Order of two Bloch levels at k = (1/2, 1/2, 0) in a body-centred tetragonal lattice with space group I4̄c2

A particle in the infinite continuum has H = −∇² + V, with

V = −0.6 C₁ + C₂
C₁ = sin 2x sin y cos z − sin x sin 2y cos z
C₂ = sin 2x sin y sin z + sin x sin 2y sin z

The coordinates are the phases bᵢ·r of the conventional cell's reciprocal basis, so ∇² = ∂x² + ∂y² + 0.75∂z², with energies in units of ħ²b₁²/2m. Reciprocal vectors G = (h, j, l) have integer entries with h + j + l even, and |G|² = h² + j² + 0.75l².

At Bloch vector k = (1/2, 1/2, 0), sector A is odd under (x, y, z) → (−x, −y, z) and (−y, −x, −z + π). Sector B is even under (−x, −y, z) and (−y, −x, −z + π). Bound their lowest levels, E_A and E_B, and Δ = E_B − E_A.

Bounds are rounded outwards (lower ones down, upper ones up), and each term in a sum's upper bound is rounded up. Percentages, and bounds on Δ for this V, come from the printed numbers.

Term by term V ≥ −(0.6×2 + 1×2) = −3.2, and subdividing the cell proves V ≥ v = −1.54.

Sector A has symmetrized waves of kinetic energy 0.5, 1.25, 2.5, …, of which eight are needed.

function | kinetic energy t | mean square
f₁ = sin(x/2 + y/2) | 0.5 | 1/2
f₂ = sin(3x/2 + y/2) sin z + sin(x/2 + 3y/2) sin z | 3.25 | 1/2
f₃ = sin(3x/2 + y/2) cos z − sin(x/2 + 3y/2) cos z | 3.25 | 1/2
f₄ = sin(3x/2 − 3y/2) cos z | 5.25 | 1/4
f₅ = sin(5x/2 − y/2) sin z − sin(x/2 − 5y/2) sin z | 7.25 | 1/2
f₆ = sin(5x/2 − y/2) cos z + sin(x/2 − 5y/2) cos z | 7.25 | 1/2
f₇ = sin(5x/2 + 3y/2) sin z + sin(3x/2 + 5y/2) sin z | 9.25 | 1/2
f₈ = sin(5x/2 + 3y/2) cos z − sin(3x/2 + 5y/2) cos z | 9.25 | 1/2

C₁f₁ = (1/4) f₃ − (1/2) f₄ + (1/4) f₆ − (1/4) f₈
C₂f₁ = (1/4) f₂ + (1/4) f₅ − (1/4) f₇
Vf₁ = 0.25 f₂ − 0.15 f₃ + 0.3 f₄ + 0.25 f₅ − 0.15 f₆ − 0.25 f₇ + 0.15 f₈

So f₁ has energy θ = 0.5, and squared couplings (after normalization) w₂ = 0.25² = 0.0625, w₃ = 0.15² = 0.0225, w₄ = 0.3²/2 = 0.045, w₅ = 0.25² = 0.0625, w₆ = 0.15² = 0.0225, w₇ = 0.25² = 0.0625 and w₈ = 0.15² = 0.0225. Orthogonal to f₁, H ≥ t + v ≥ 1.25 − 1.54 = −0.29. By the Schur complement, any E below −0.29 with Σ w/(t + v − E) ≤ θ − E is a lower bound. At E = −0.3 the sum is 0.085/2.01 + 0.045/4.01 + 0.085/6.01 + 0.085/8.01 ≤ 0.043 + 0.012 + 0.015 + 0.011 = 0.081, and θ − E = 0.8, so E_A ≥ −0.3. Temple's inequality gives nothing from f₁, since −0.29, the bound on the sector's second level, doesn't exceed θ. V averages 0 in f₂, so f₁ + u f₂ has energy (0.5 + 0.5 u + 3.25 u²)/(1 + u²), and u = −0.09 gives E_A ≤ 0.48.

Sector B starts at t = 0.5, 1.25, 2.5, …, of which eight are needed.

function | t | mean square
g₁ = cos(x/2 + y/2) | 0.5 | 1/2
g₂ = cos(3x/2 + y/2) cos z − cos(x/2 + 3y/2) cos z | 3.25 | 1/2
g₃ = cos(3x/2 + y/2) sin z + cos(x/2 + 3y/2) sin z | 3.25 | 1/2
g₄ = cos(3x/2 − 3y/2) sin z | 5.25 | 1/4
g₅ = cos(5x/2 − y/2) cos z − cos(x/2 − 5y/2) cos z | 7.25 | 1/2
g₆ = cos(5x/2 − y/2) sin z + cos(x/2 − 5y/2) sin z | 7.25 | 1/2
g₇ = cos(5x/2 + 3y/2) cos z − cos(3x/2 + 5y/2) cos z | 9.25 | 1/2
g₈ = cos(5x/2 + 3y/2) sin z + cos(3x/2 + 5y/2) sin z | 9.25 | 1/2

C₁g₁ = −(1/4) g₂ + (1/4) g₅ − (1/4) g₇
C₂g₁ = −(1/4) g₃ + (1/2) g₄ + (1/4) g₆ − (1/4) g₈
Vg₁ = 0.15 g₂ − 0.25 g₃ + 0.5 g₄ − 0.15 g₅ + 0.25 g₆ + 0.15 g₇ − 0.25 g₈

Here θ = 0.5, and w₂ = 0.15² = 0.0225, w₃ = 0.25² = 0.0625, w₄ = 0.5²/2 = 0.125, w₅ = 0.15² = 0.0225, w₆ = 0.25² = 0.0625, w₇ = 0.15² = 0.0225 and w₈ = 0.25² = 0.0625. E must stay below 1.25 − 1.54 = −0.29. At E = −0.3 the sum is 0.085/2.01 + 0.125/4.01 + 0.085/6.01 + 0.085/8.01 ≤ 0.043 + 0.032 + 0.015 + 0.011 = 0.101, and θ − E = 0.8, so E_B ≥ −0.3. Temple fails, as −0.29 ≤ θ. V averages 0 in g₄, so g₁ + u g₄ has energy (0.5 + 0.5 u + 2.625 u²)/(1 + 0.5 u²), and u = −0.1 gives E_B ≤ 0.48.

So far −0.78 ≤ Δ ≤ 0.78, which leaves the order open. Now let P project on a sector's n functions of least kinetic energy, listed above or not. Ritz's upper bound ignores the rest. Schur's lower bound keeps the couplings to them, but lowers V to −1.54 among them. Aronszajn's lowers W = V + 1.54 ≥ 0 to WP(PWP)⁻¹PW, and also bounds the second level, which Temple's inequality needs.

sector | n | Ritz (upper) | Schur | Aronszajn | Temple | (upper − best lower)/splitting | time
A | 1 | 0.50 | −0.30 | −0.30 | no bound | 4971% | 4 ms
A | 3 | 0.500 | 0.390 | 0.401 | 0.050 | 615% | 5 ms
A | 7 | 0.469 | 0.426 | 0.428 | 0.160 | 255% | 5 ms
A | 16 | 0.447 | 0.434 | 0.434 | 0.325 | 81% | 6 ms
A | 36 | 0.43679 | 0.43663 | 0.43663 | 0.43365 | 0.99% | 10 ms
A | 81 | 0.4366551 | 0.4366484 | 0.4366484 | 0.4364346 | 0.042% | 22 ms
A | 179 | 0.43664882 | 0.43664881 | 0.43664881 | 0.43664854 | 6.2×10⁻⁵% | 90 ms
B | 1 | 0.50 | −0.30 | −0.30 | no bound | 4971% | 27 ms
B | 3 | 0.50 | 0.37 | 0.38 | −0.16 | 746% | 4 ms
B | 7 | 0.470 | 0.403 | 0.407 | 0.002 | 391% | 15 ms
B | 16 | 0.431 | 0.418 | 0.418 | 0.298 | 81% | 6 ms
B | 36 | 0.42075 | 0.42053 | 0.42054 | 0.41595 | 1.3% | 20 ms
B | 81 | 0.4205626 | 0.4205558 | 0.4205559 | 0.4203228 | 0.042% | 52 ms
B | 179 | 0.42055628 | 0.42055626 | 0.42055626 | 0.42055591 | 0.00012% | 0.1 s

Hence −0.01609256 ≤ Δ ≤ −0.01609253, and B is lower. Among all the levels at this k (uncertified), E_A is band 2 and E_B is band 1.

First-order perturbation theory gives Δ = 0, missing the splitting. Second order gives 0.5 − 0.085/2.75 − 0.045/4.75 − 0.085/6.75 − 0.085/8.75 ≈ 0.437310 for A, which is provably too high, by about 4.1% of |Δ|. For B it gives 0.5 − 0.085/2.75 − 0.125/4.75 − 0.085/6.75 − 0.085/8.75 ≈ 0.420468, which is provably too low, by about 0.55% of |Δ|.

By Hellmann–Feynman, ⟨C⟩ is a level's slope in that term's amplitude. Every term has mean 0 in f₁ and g₁. The means in the converged states are uncertified, and the last column is proved.

term | mean in state A | in state B | Δ without the term
C₁ | 0.08 | 0.05 | [−0.0255, −0.0254]
C₂ | −0.08 | −0.13 | [0.00936, 0.00937]

Removing C₂ reverses the order.